Six neutrons in the 0j15/2 shell with a schematic force: bounds on the lowest I = 1 level

Six neutrons occupy one j = 15/2 orbit, a finite basis of 16 states. In MeV,
H = −3 n₀ − 2 n₂ − 3 n₄ + 3 n₆ − n₈ + n₁₀ − 3 n₁₂ + n₁₄,
where n_J counts the pairs of angular momentum J = 0, 2, …, 14. Bound E, the lowest of the two levels with total spin I = 1.

Bounds are rounded outwards (lower ones down, upper ones up), and the certificate's collected terms down. Gaps and percentages come from the printed numbers.

⟨H⟩ depends only on the mean n_J ≥ 0, so minimizing it under any conditions that every state obeys bounds E from below. There are 6·5/2 = 15 pairs, so E ≥ 15·(−3) = −45. Written as a sum over pairs, I² fixes X = 6 n₂ + 20 n₄ + 42 n₆ + 72 n₈ + 110 n₁₀ + 156 n₁₂ + 210 n₁₄ at I(I + 1) + 6·4·j(j + 1) = 2 + 1530 = 1532. These sum rules still give −45.00, at n₄ = 101/17 and n₁₂ = 154/17.

The square of the rank-k multipole operator (k = 2, …, 15) can't be negative. Recoupled into pairs, it is G_k = 6 + 2 Σ R_k(J) n_J ≥ 0, with R_k(J) = −16{15/2 15/2 J; 15/2 15/2 k} (a 6j symbol). With v particles unpaired (the seniority), the quasi-spin Casimir gives n₀ = (6 − v)(12 − v)/32. Only v = 6 occurs here, so n₀ = 0.

Of these 15 inequalities the minimum violates three. Each step imposes the violated one that raises the bound most. Only the closest runners-up are named, and bounds come from the unrounded minima.
1. G₃ = 6 − (881790 n₀ + 642694 n₂ + 194470 n₄ − 236642 n₆ − 400722 n₈ − 164970 n₁₀ + 294294 n₁₂ + 248430 n₁₄)/440895 is −2.67 there. Imposing G₃ ≥ 0 gives E ≥ −41.29, at n₄ ≈ 4.79, n₈ ≈ 1.86 and n₁₂ ≈ 8.35. In its place, G₉ (which was −0.80) would give −44.17 and G₈ (which was −2.6) would give no gain.
2. G₈ = 6 + (965770 n₀ − 215878 n₂ − 150190 n₄ + 305762 n₆ − 313158 n₈ + 293930 n₁₀ − 359086 n₁₂ − 72670 n₁₄)/482885 is −2.9 there. Imposing G₈ ≥ 0 gives E ≥ −38.16, at n₀ ≈ 1.41, n₄ ≈ 2.21, n₈ ≈ 3.42 and n₁₂ ≈ 7.96.
3. Imposing n₀ ≤ 0 gives E ≥ −35.46, at n₄ ≈ 4.96, n₈ ≈ 0.381, n₁₀ ≈ 2.20 and n₁₂ ≈ 7.46. In its place, G₉ (which was −1.5) would give −35.92.
4. G₁₁ ≈ 6 − 2 n₀ + 1.0073 n₂ − 0.7545 n₄ + 0.5643 n₆ − 0.1978 n₈ − 0.6286 n₁₀ − 0.1167 n₁₂ − 0.0035 n₁₄ is −0.071 there. Imposing G₁₁ ≥ 0 gives E ≥ −35.34, at n₂ ≈ 0.0370, n₄ ≈ 4.91, n₈ ≈ 0.402, n₁₀ ≈ 2.21 and n₁₂ ≈ 7.45.
Now all 15 hold. For a certificate, subtract the conditions with rounded multipliers, collect terms, and give all 15 pairs the lowest coefficient:
H ≥ H − 1.361 G₃ − 2.615 G₈ − 1.89 (−n₀) − 1.58 G₁₁ − 0.003174 (X − 1532)
≥ −28.4735 − 0.4580 n₀ − 0.4576 n₂ − 0.4577 n₄ − 0.4112 n₆ − 0.4572 n₈ − 0.4570 n₁₀ − 0.4577 n₁₂ + 1.4993 n₁₄
≥ −28.4735 − 15·0.4580 ≥ −35.35. The unrounded certificate, which isn't printed, proves the stronger −35.34.
Leaving out one group at a time, the linear program falls to −41.29 without the even-rank G_k, to −36.43 without the odd-rank G_k and to −35.88 without seniority.

Trial states in this sector bound E from above. One of greatest G₂, with n_J ≈ 0, 0.76, 2.09, 2.16, 1.80, 2.91, 3.02, 2.26, gives E ≤ −7.03. The best I = 1 vector in 332 determinants (0.1 s), with n_J ≈ 0, 0.61, 2.45, 1.45, 2.15, 3.43, 2.67, 2.24, gives E ≤ −8.69. The best vector's excess of 26.66 MeV over −35.35 comes from the certificate's terms (multiplier times value in the unrounded state), led by 2.615·4.26 for G₈ (42%), 1.361·5.01 for G₃ (26%), 1.9573·2.24 for n₁₄ (16%) and 1.58·2.68 for G₁₁ (16%).

For O of the form a†a†a† (T1) or a†a†a (T2), the three-body terms of O†O + OO† ≥ 0 cancel, which leaves 40 matrix conditions on the n_J, of size ≤ 8. Step 4 violates 23, above all T2 at rank 3/2. That one implies 226 n₀ − 9 n₂ − 15 n₄ + 134 n₆ − 8 n₈ + 82 n₁₀ − 55 n₁₂ + 2 n₁₄ ≥ 0, where step 4 has −306, and this cut alone gives −25.49. With all 40, a minimum (uncertified) has n_J ≈ 0, 0.61, 2.65, 1.47, 0.70, 2.82, 6.75, 0.00.
conditions | E ≥ | gap | time
sum rules | −45.00 | 1097% | <1 ms
linear program | −35.34 | 805% | 2 ms
+ T1 | −32.77 | 727% | 30 ms
+ T2 | −22.89 | 429% | 70 ms
Gaps to the upper bound are shares of the 3.31 MeV of binding below −5.38, the mean energy of all states. So −22.89 ≤ E ≤ −8.69 MeV, with the lower bound from the T2 row, whose own certificate isn't printed.

Adding ⟨H⟩ ≤ −8.69 and extremizing each n_J encloses its mean in the true lowest state.
J | linear program | + T1, T2
0 | 0.00 to 0.00 | 0.00 to 0.00
2 | 0.00 to 4.09 | 0.00 to 2.94
4 | 0.00 to 6.23 | 0.09 to 4.03
6 | 0.00 to 5.66 | 0.00 to 4.27
8 | 0.00 to 8.43 | 0.07 to 5.03
10 | 0.00 to 8.25 | 0.30 to 5.82
12 | 0.00 to 8.63 | 0.92 to 7.36
14 | 0.00 to 6.06 | 0.00 to 4.59